Anticommuting sets for the Majorana–Hubbard model on a strip of four triangles

The γᵢ are Hermitian, with γᵢγⱼ + γⱼγᵢ = 2δᵢⱼ, and act on 8 states, of both fermion parities. A string is a Hermitian product such as iγ₁γ₂, and squares to 1. Enclose the lowest eigenvalue E₀ of
  (a) H = iγ₁γ₂ + 2iγ₁γ₃ − 2iγ₂γ₃ − 2iγ₂γ₄ − 2iγ₃γ₄ − 2iγ₃γ₅ − 2iγ₄γ₅ + 2iγ₄γ₆ + iγ₅γ₆ + 3γ₁γ₂γ₃γ₄ + 2γ₁γ₂γ₄γ₆ + 2γ₂γ₃γ₅γ₆
  (b) H = −iγ₁γ₂ + 2iγ₁γ₃ + 2iγ₂γ₃ − 2iγ₂γ₄ − 2iγ₃γ₄ − 2iγ₃γ₅ + 2iγ₄γ₅ + 2iγ₄γ₆ − iγ₅γ₆ + 3γ₂γ₃γ₄γ₆ − γ₂γ₃γ₅γ₆ + 2γ₂γ₄γ₅γ₆

Bounds are rounded outwards (lower ones down, upper ones up). Percentages come from the rounded numbers as printed.

(a) Giving each term its own lowest eigenvalue, E₀ ≥ −23. These terms anticommute:
  iγ₁γ₂ with iγ₁γ₃, iγ₂γ₃, iγ₂γ₄, γ₂γ₃γ₅γ₆
  iγ₁γ₃ with iγ₂γ₃, iγ₃γ₄, iγ₃γ₅, γ₁γ₂γ₄γ₆, γ₂γ₃γ₅γ₆
  iγ₂γ₃ with iγ₂γ₄, iγ₃γ₄, iγ₃γ₅, γ₁γ₂γ₄γ₆
  iγ₂γ₄ with iγ₃γ₄, iγ₄γ₅, iγ₄γ₆, γ₂γ₃γ₅γ₆
  iγ₃γ₄ with iγ₃γ₅, iγ₄γ₅, iγ₄γ₆, γ₁γ₂γ₄γ₆, γ₂γ₃γ₅γ₆
  iγ₃γ₅ with iγ₄γ₅, iγ₅γ₆, γ₁γ₂γ₃γ₄
  iγ₄γ₅ with iγ₄γ₆, iγ₅γ₆, γ₁γ₂γ₃γ₄, γ₁γ₂γ₄γ₆, γ₂γ₃γ₅γ₆
  iγ₄γ₆ with iγ₅γ₆, γ₁γ₂γ₃γ₄, γ₂γ₃γ₅γ₆
  iγ₅γ₆ with γ₁γ₂γ₄γ₆
  γ₁γ₂γ₃γ₄ with γ₁γ₂γ₄γ₆
A sum Σ aP of mutually anticommuting strings squares to Σ a², so it is at least −√(Σ a²). Splitting the terms into such groups,
  iγ₁γ₂ − 2iγ₂γ₄ + 2γ₂γ₃γ₅γ₆ ≥ −√(1 + 4 + 4) = −3
  2iγ₁γ₃ − 2iγ₂γ₃ − 2iγ₃γ₄ − 2iγ₃γ₅ ≥ −√(4 + 4 + 4 + 4) = −4
  3γ₁γ₂γ₃γ₄ − 2iγ₄γ₅ + 2iγ₄γ₆ ≥ −√(9 + 4 + 4) = −√17
  2γ₁γ₂γ₄γ₆ + iγ₅γ₆ ≥ −√(4 + 1) = −√5
and E₀ ≥ −7 − √5 − √17 ≥ −13.3592.

Putting a = ⟨P⟩ gives Σ⟨P⟩² ≤ 1 on any such set. These inequalities can be added with weights, even where the sets overlap. The weighted sets
  1 × {iγ₁γ₂, iγ₁γ₃, iγ₂γ₃}
  2 × {iγ₁γ₃, iγ₂γ₃, iγ₃γ₄, iγ₃γ₅}
  1 × {iγ₃γ₅, iγ₄γ₅, γ₁γ₂γ₃γ₄}
  2 × {iγ₄γ₅, γ₁γ₂γ₃γ₄, γ₁γ₂γ₄γ₆}
  1 × {iγ₄γ₅, iγ₅γ₆, γ₁γ₂γ₄γ₆}
  3 × {iγ₂γ₄, iγ₃γ₄, iγ₄γ₅, iγ₄γ₆, γ₂γ₃γ₅γ₆}
add up to ⟨iγ₁γ₂⟩² + 3⟨iγ₁γ₃⟩² + 3⟨iγ₂γ₃⟩² + 3⟨iγ₂γ₄⟩² + 5⟨iγ₃γ₄⟩² + 3⟨iγ₃γ₅⟩² + 7⟨iγ₄γ₅⟩² + 3⟨iγ₄γ₆⟩² + ⟨iγ₅γ₆⟩² + 3⟨γ₁γ₂γ₃γ₄⟩² + 3⟨γ₁γ₂γ₄γ₆⟩² + 3⟨γ₂γ₃γ₅γ₆⟩² ≤ 10. By Cauchy–Schwarz, with each squared coupling divided by its coefficient in that sum,
  ⟨H⟩² ≤ 10·(1 + 4/3 + 4/3 + 4/3 + 4/5 + 4/3 + 4/7 + 4/3 + 1 + 9/3 + 4/3 + 4/3) = 3298/21,
so E₀ ≥ −12.5319.

For an upper bound, start from the state with iγ₁γ₃ = iγ₅γ₆ = −1, iγ₂γ₄ = 1. With c = cos θ and s = sin θ, U = exp(iθG/2) has U†PU = cP + i·sPG if P anticommutes with G. Apply U in turn for
  G = iγ₃γ₆, c₁ = 4/5, s₁ = −3/5
  G = iγ₂γ₆, c₂ = 15/17, s₂ = 8/17
Only products of the fixed strings have nonzero means in the starting state, so ⟨iγ₁γ₂⟩ = s₁s₂ = −24/85, ⟨iγ₁γ₃⟩ = −c₁ = −4/5, ⟨iγ₂γ₃⟩ = ⟨iγ₃γ₄⟩ = ⟨iγ₄γ₅⟩ = ⟨γ₂γ₃γ₅γ₆⟩ = 0, ⟨iγ₂γ₄⟩ = c₂ = 15/17, ⟨iγ₃γ₅⟩ = −s₁ = 3/5, ⟨iγ₄γ₆⟩ = −s₂ = −8/17, ⟨iγ₅γ₆⟩ = ⟨γ₁γ₂γ₃γ₄⟩ = −c₁c₂ = −12/17, ⟨γ₁γ₂γ₄γ₆⟩ = s₁ = −3/5. This gives ⟨H⟩ = −24/85 + 2·(−4/5) − 2·(15/17) − 2·(3/5) + 2·(−8/17) − 12/17 + 3·(−12/17) + 2·(−3/5) = −834/85 ≤ −9.8117.

Hence −12.5319 ≤ E₀ ≤ −9.8117, a gap of 28% of the trial energy's depth below the spectrum's mean (at 0). Numerically (uncertified) E₀ ≈ −9.9578, so the lower bound has 95% of the slack. In the numerical ground state the sets have Σ⟨P⟩² ≈ 0.70, 0.96, 0.82, 0.82, 0.82, 1.00. Equality in the bound would need, among other things, ⟨iγ₂γ₃⟩ ≈ 0.53, ⟨γ₂γ₃γ₅γ₆⟩ ≈ −0.53 and ⟨iγ₃γ₄⟩ ≈ 0.32, where that state has −0.03, −0.06 and 0.002.

(b) Term by term, E₀ ≥ −22. These terms anticommute:
  iγ₁γ₂ with iγ₁γ₃, iγ₂γ₃, iγ₂γ₄, γ₂γ₃γ₄γ₆, γ₂γ₃γ₅γ₆, γ₂γ₄γ₅γ₆
  iγ₁γ₃ with iγ₂γ₃, iγ₃γ₄, iγ₃γ₅, γ₂γ₃γ₄γ₆, γ₂γ₃γ₅γ₆
  iγ₂γ₃ with iγ₂γ₄, iγ₃γ₄, iγ₃γ₅, γ₂γ₄γ₅γ₆
  iγ₂γ₄ with iγ₃γ₄, iγ₄γ₅, iγ₄γ₆, γ₂γ₃γ₅γ₆
  iγ₃γ₄ with iγ₃γ₅, iγ₄γ₅, iγ₄γ₆, γ₂γ₃γ₅γ₆, γ₂γ₄γ₅γ₆
  iγ₃γ₅ with iγ₄γ₅, iγ₅γ₆, γ₂γ₃γ₄γ₆, γ₂γ₄γ₅γ₆
  iγ₄γ₅ with iγ₄γ₆, iγ₅γ₆, γ₂γ₃γ₄γ₆, γ₂γ₃γ₅γ₆
  iγ₄γ₆ with iγ₅γ₆, γ₂γ₃γ₅γ₆
  iγ₅γ₆ with γ₂γ₃γ₄γ₆
  γ₂γ₃γ₄γ₆ with γ₂γ₃γ₅γ₆, γ₂γ₄γ₅γ₆
  γ₂γ₃γ₅γ₆ with γ₂γ₄γ₅γ₆
Grouping the terms,
  −iγ₁γ₂ + 2iγ₁γ₃ + 2iγ₂γ₃ ≥ −√(1 + 4 + 4) = −3
  −2iγ₂γ₄ − 2iγ₃γ₄ + 2iγ₄γ₅ + 2iγ₄γ₆ − γ₂γ₃γ₅γ₆ ≥ −√(4 + 4 + 4 + 4 + 1) = −√17
  −2iγ₃γ₅ + 3γ₂γ₃γ₄γ₆ + 2γ₂γ₄γ₅γ₆ ≥ −√(4 + 9 + 4) = −√17
  −iγ₅γ₆ ≥ −1
and E₀ ≥ −4 − 2√17 ≥ −12.2463.

The weighted sets
  2 × {iγ₁γ₃, iγ₂γ₃, iγ₃γ₄, iγ₃γ₅}
  1 × {iγ₃γ₅, iγ₄γ₅, iγ₅γ₆, γ₂γ₃γ₄γ₆}
  2 × {iγ₂γ₄, iγ₃γ₄, iγ₄γ₅, iγ₄γ₆, γ₂γ₃γ₅γ₆}
  2 × {iγ₁γ₂, γ₂γ₃γ₄γ₆, γ₂γ₃γ₅γ₆, γ₂γ₄γ₅γ₆}
add up to 2⟨iγ₁γ₂⟩² + 2⟨iγ₁γ₃⟩² + 2⟨iγ₂γ₃⟩² + 2⟨iγ₂γ₄⟩² + 4⟨iγ₃γ₄⟩² + 3⟨iγ₃γ₅⟩² + 3⟨iγ₄γ₅⟩² + 2⟨iγ₄γ₆⟩² + ⟨iγ₅γ₆⟩² + 3⟨γ₂γ₃γ₄γ₆⟩² + 4⟨γ₂γ₃γ₅γ₆⟩² + 2⟨γ₂γ₄γ₅γ₆⟩² ≤ 7. By Cauchy–Schwarz,
  ⟨H⟩² ≤ 7·(1/2 + 4/2 + 4/2 + 4/2 + 4/4 + 4/3 + 4/3 + 4/2 + 1 + 9/3 + 1/4 + 4/2) = 1547/12,
so E₀ ≥ −11.3542.

For an upper bound, start from the state with iγ₁γ₃ = iγ₄γ₆ = −1, iγ₂γ₅ = 1. Apply U in turn for
  G = iγ₃γ₅, c₁ = 3/5, s₁ = 4/5
  G = iγ₄γ₅, c₂ = 4/5, s₂ = −3/5
  G = iγ₂γ₃, c₃ = 4/5, s₃ = 3/5
  G = iγ₃γ₄, c₄ = 12/13, s₄ = −5/13
Then ⟨iγ₁γ₂⟩ = c₁s₃ = 9/25, ⟨iγ₁γ₃⟩ = ⟨γ₂γ₄γ₅γ₆⟩ = −c₁c₃c₄ − s₁s₂s₄ = −204/325, ⟨iγ₂γ₃⟩ = −s₁c₄ + c₁s₂c₃s₄ = −204/325, ⟨iγ₂γ₄⟩ = −c₁s₂c₃c₄ − s₁s₄ = 932/1625, ⟨iγ₃γ₄⟩ = −c₁s₂s₃ = 27/125, ⟨iγ₃γ₅⟩ = c₁c₂s₃c₄ = 432/1625, ⟨iγ₄γ₅⟩ = c₁c₂s₃s₄ = −36/325, ⟨iγ₄γ₆⟩ = −c₂c₄ = −48/65, ⟨iγ₅γ₆⟩ = −s₂ = 3/5, ⟨γ₂γ₃γ₄γ₆⟩ = −s₁c₂ = −16/25, ⟨γ₂γ₃γ₅γ₆⟩ = −s₁s₂c₄ + c₁c₃s₄ = 84/325. This gives ⟨H⟩ = −9/25 + 2·(−204/325) + 2·(−204/325) − 2·(932/1625) − 2·(27/125) − 2·(432/1625) + 2·(−36/325) + 2·(−48/65) − 3/5 + 3·(−16/25) − 84/325 + 2·(−204/325) = −3482/325 ≤ −10.7138.

Hence −11.3542 ≤ E₀ ≤ −10.7138, a gap of 6.0% of the trial energy's depth below the spectrum's mean (at 0). Numerically E₀ ≈ −10.8648, so the lower bound has 76% of the slack. In the ground state the sets have Σ⟨P⟩² ≈ 0.89, 0.88, 1.00, 1.00. Equality in the bound would need, among other things, ⟨iγ₄γ₅⟩ ≈ −0.41, ⟨γ₂γ₃γ₄γ₆⟩ ≈ −0.62 and ⟨iγ₃γ₅⟩ ≈ 0.41, where that state has −0.27, −0.55 and 0.34.